Bending Li₂H⁶⁺

In shape I: Nuclei 1–3, of charges 3, 3, 1, are fixed in the xy plane with R₁₂ = 2.2, R₂₃ = 2.2 and an angle of 60° at 2, which the x axis bisects. The angle opens to 90° in II, 120° in III, 150° in IV and 170° in V. An electron in ℝ³ has H = −½Δ − Σ Zᵢ/rᵢ in atomic units, Zᵢ being the 3 charges and rᵢ its distances to them. How do I, II, III, IV and V rank by the ground energy E, and by E + U with the nuclear repulsion U?

Bounds are rounded outwards (lower ones down, upper ones up). Differences come from the printed bounds.

First, each one's point group, its repulsion, and the upper bound from an atomic orbital exp(−Zᵢrᵢ) on the best site:
I (C₂v): U = 15/2.2 is in [6.8181, 6.8182]. Site 1 feels the potential 4/2.2 ≈ 1.82, and gives E ≤ −6.31.
II (Cs): U = 12/2.2 + 3/√9.68 is in [6.4187, 6.4188]. Site 2 feels the potential 4/2.2 ≈ 1.82, and gives E ≤ −6.31.
III (Cs): U = 12/2.2 + 3/√14.52 is in [6.2418, 6.2419]. Site 2 is as in II.
IV (Cs): U = 12/2.2 + 3/4.250074 is in [6.1604, 6.1605]. Site 2 is as in II.
V (Cs): U = 12/2.2 + 3/4.383257 is in [6.1389, 6.1390]. Site 2 is as in II.

By Lieb's monotonicity theorem, E can't fall if none of the 3 distances shrinks.
E(I) ≤ E(II): going from one to the other stretches R₁₃ from 2.2 to 3.11.
E(II) ≤ E(III): going from one to the other stretches R₁₃ from 3.11 to 3.81.
E(III) ≤ E(IV): going from one to the other stretches R₁₃ from 3.81 to 4.25.
E(IV) ≤ E(V): going from one to the other stretches R₁₃ from 4.25 to 4.38.

Write E = −k²/2. Relative to −½Δ + k²/2, each k/rᵢ has the eigenvalue 1/n on the nth shell of Sturmians (hydrogen orbitals with exponent k) about its site. Raising these to 1/(N+1) past shell N can only strengthen the attraction, and dropping them only weaken it, so finite matrices enclose E (Birman–Schwinger). The table has these enclosures, and how many of the 10 pairs they order.
N | I | II | III | IV | V | by E | by E+U | time
2 | [−9.40, −4.63] | [−9.40, −4.62] | [−9.40, −4.62] | [−9.40, −4.62] | [−9.40, −4.62] | 0 | 0 | 0.1 s
4 | [−7.29, −5.40] | [−7.29, −5.28] | [−7.29, −5.24] | [−7.29, −5.23] | [−7.29, −5.22] | 0 | 0 | 0.1 s
6 | [−6.73, −5.97] | [−6.70, −5.91] | [−6.70, −5.89] | [−6.70, −5.88] | [−6.70, −5.88] | 0 | 0 | 0.2 s
8 | [−6.56, −6.17] | [−6.53, −6.12] | [−6.52, −6.10] | [−6.52, −6.10] | [−6.51, −6.10] | 0 | 3 | 0.5 s
12 | [−6.46, −6.31] | [−6.42, −6.26] | [−6.41, −6.25] | [−6.40, −6.24] | [−6.40, −6.24] | 0 | 7 | 4.5 s

N = 12 leaves open III/IV, III/V, IV/V in E + U. The ground state is invariant under its point group, and the same shells give a floor ρ under the second invariant level. So an invariant Gaussian trial function with variance σ² has Temple's E ≥ ⟨H⟩ − σ²/(ρ − ⟨H⟩).
III: 246 functions (4.7 s) give E ≤ ⟨H⟩ ≤ −6.34204 and σ² ≤ 0.000555; with ρ = −6.21, E(III) ≥ −6.34204 − 0.000555/0.13204 ≥ −6.3463.
IV: 246 functions (4.2 s) give E ≤ ⟨H⟩ ≤ −6.33773 and σ² ≤ 0.000545; with ρ = −6.19, E(IV) ≥ −6.33773 − 0.000545/0.14773 ≥ −6.3415.
V: 246 functions (4.9 s) give E ≤ ⟨H⟩ ≤ −6.33656 and σ² ≤ 0.000560; with ρ = −6.19, E(V) ≥ −6.33656 − 0.000560/0.14656 ≥ −6.3404.

With the best bounds above, the differences in E are II − I in [0.00, 0.15] (0 by Lieb), III − II in [0.000, 0.078] (0 by Lieb), IV − III in [0.0005, 0.0086] and V − IV in [0.0000, 0.0050] (0 by Lieb). So I ≤ II ≤ III < IV ≤ V. The differences in E + U are IV − V in [0.0164, 0.0216], III − IV in [0.0727, 0.0810], II − III in [0.098, 0.177] and I − II in [0.24, 0.40]. So V < IV < III < II < I.